Consistent marginals for the cluster–Ising chain

Each site n ∈ ℤ has a spin ½, with Pauli matrices Xₙ, Yₙ, Zₙ, and

H = Σₙ [−XₙZₙ₊₁Xₙ₊₂ + 0.5 YₙYₙ₊₁].

Bound the ground-state energy per site, e, by requiring a cluster's density matrix to look translation invariant.

Gaps and percentages come from the printed, rounded numbers.

On sites 1…5, sharing each term equally among its copies gives

K = −(1/3) (X₁Z₂X₃ + X₂Z₃X₄ + X₃Z₄X₅) + (1/8) (Y₁Y₂ + Y₂Y₃ + Y₃Y₄ + Y₄Y₅),

whose translates add up to H. The sectors of K begin at −(5 + √73)/12 ≈ −1.1287 for even parity of the number of steps down from all spins up and −(5 + √73)/12 ≈ −1.1287 for odd. So e ≥ −1.1287 (bounds are verified and rounded outwards). Averaged over translations, the true state has the same reduced density matrix (marginal) on sites 1…4 and on 2…5, and minimizing ⟨K⟩ under that condition raises the bound to −1.1181. To see what matters, each row below requires one more operator to have the same mean on all its copies in the cluster. Each was picked for its gain and simplicity, from up to 13 tried at that step.

operator | copies' means in the previous optimal density matrix | e ≥ | part of the full gain so far
XₙZₙ₊₁Xₙ₊₂ | 0.94, 0.80, 0.94 | −1.1181 | 100%

The multipliers of these conditions add terms that cancel between translates. Rounded, they give the certificate

K′ = −0.5 X₁Z₂X₃ − 0.5 X₃Z₄X₅ + 0.25 Y₂Y₃ + 0.25 Y₃Y₄.

The sectors of K′ begin at −√5/2 ≈ −1.11803 for even parity and −√5/2 ≈ −1.11803 for odd. So e ≥ −1.1181.

On sites 1…7, equal shares give −1.1128, and equal marginals on 1…6 and on 2…7 give −1.0774.

operator | copies' means in the previous optimal density matrix | e ≥ | part of the full gain so far
YₙYₙ₊₁ | −0.40, −0.64, −0.23, −0.23, −0.64, −0.40 | −1.0906 | 63%
XₙZₙ₊₁Xₙ₊₂ | 0.926, 0.880, 0.931, 0.880, 0.926 | −1.0774 | 100%

Rounded, the multipliers of these conditions give

K″ = −0.1 X₁Z₂X₃ − 0.5 X₂Z₃X₄ − 0.3 X₄Z₅X₆ − 0.1 X₅Z₆X₇ + 0.1 Y₁Y₂ + 0.1 Y₃Y₄ + 0.2 Y₄Y₅ + 0.1 Y₆Y₇.

The sectors of K″ begin at −1.0794 for even parity and −1.0794 for odd. So e ≥ −1.0794. The last row's −1.0774 uses the multipliers before rounding, in a separate certificate.

Matrix-product states of bond dimension χ give e ≤ −0.99999 (χ = 2), −1.062 (χ = 4) and −1.063 (χ = 8 to 32). The best product state found has −0.500, so the correlation energy is about 0.563. The table's three lower bounds impose no condition, equal means for the terms of H, and equal marginals. The gap from the third to −1.063 is given relative to the correlation energy.

cluster | states | no condition | terms of H | marginals | gap | time
1, 2, 3 | 8 | −1.5 | −1.5 | −1.5 | 78% | 0.02 s
1…4 | 16 | −1.221 | −1.1181 | −1.1181 | 9.8% | 0.4 s
1…5 | 32 | −1.1287 | −1.1181 | −1.1181 | 9.8% | 0.03 s
1…6 | 64 | −1.151 | −1.1181 | −1.1181 | 9.8% | 0.05 s
1…7 | 128 | −1.1128 | −1.0774 | −1.0774 | 2.6% | 0.4 s

Hence −1.0774 ≤ e ≤ −1.063. The lower bound comes from the marginals on sites 1…7, by a separate certificate that is not printed. On sites 1…7, operators outside H add nothing to the digits of −1.0774.

uncertified mean | optimum on 5 spins | on 7 | trial state
XₙZₙ₊₁Xₙ₊₂ | 0.894 | 0.911 | 0.934
YₙYₙ₊₁ | −0.447 | −0.333 | −0.259

The optimum has entropy 1.00 bits on sites 1…5 but 1.85 on 1…4, a drop that no translation-invariant state can have. On 1…7 the drop is 0.18 bits.

With coefficient g on O = YₙYₙ₊₁, equal marginals within sites 1…6 and freshly optimized trial states with χ ≤ 16 give:

g | e ≥ | e ≤ | product state | gap | ⟨O⟩ at the optimum | in the trial state
0.25 | −1.031 | −1.015 | −0.500 | 3.1% | −0.243 | −0.126
0.5 | −1.1181 | −1.063 | −0.500 | 9.8% | −0.447 | −0.259
0.75 | −1.251 | −1.146 | −0.750 | 27% | −0.600 | −0.409
1 | −1.415 | −1.272 | −1.000 | 53% | −0.707 | −0.626
1.5 | −1.803 | −1.671 | −1.500 | 77% | −0.832 | −0.878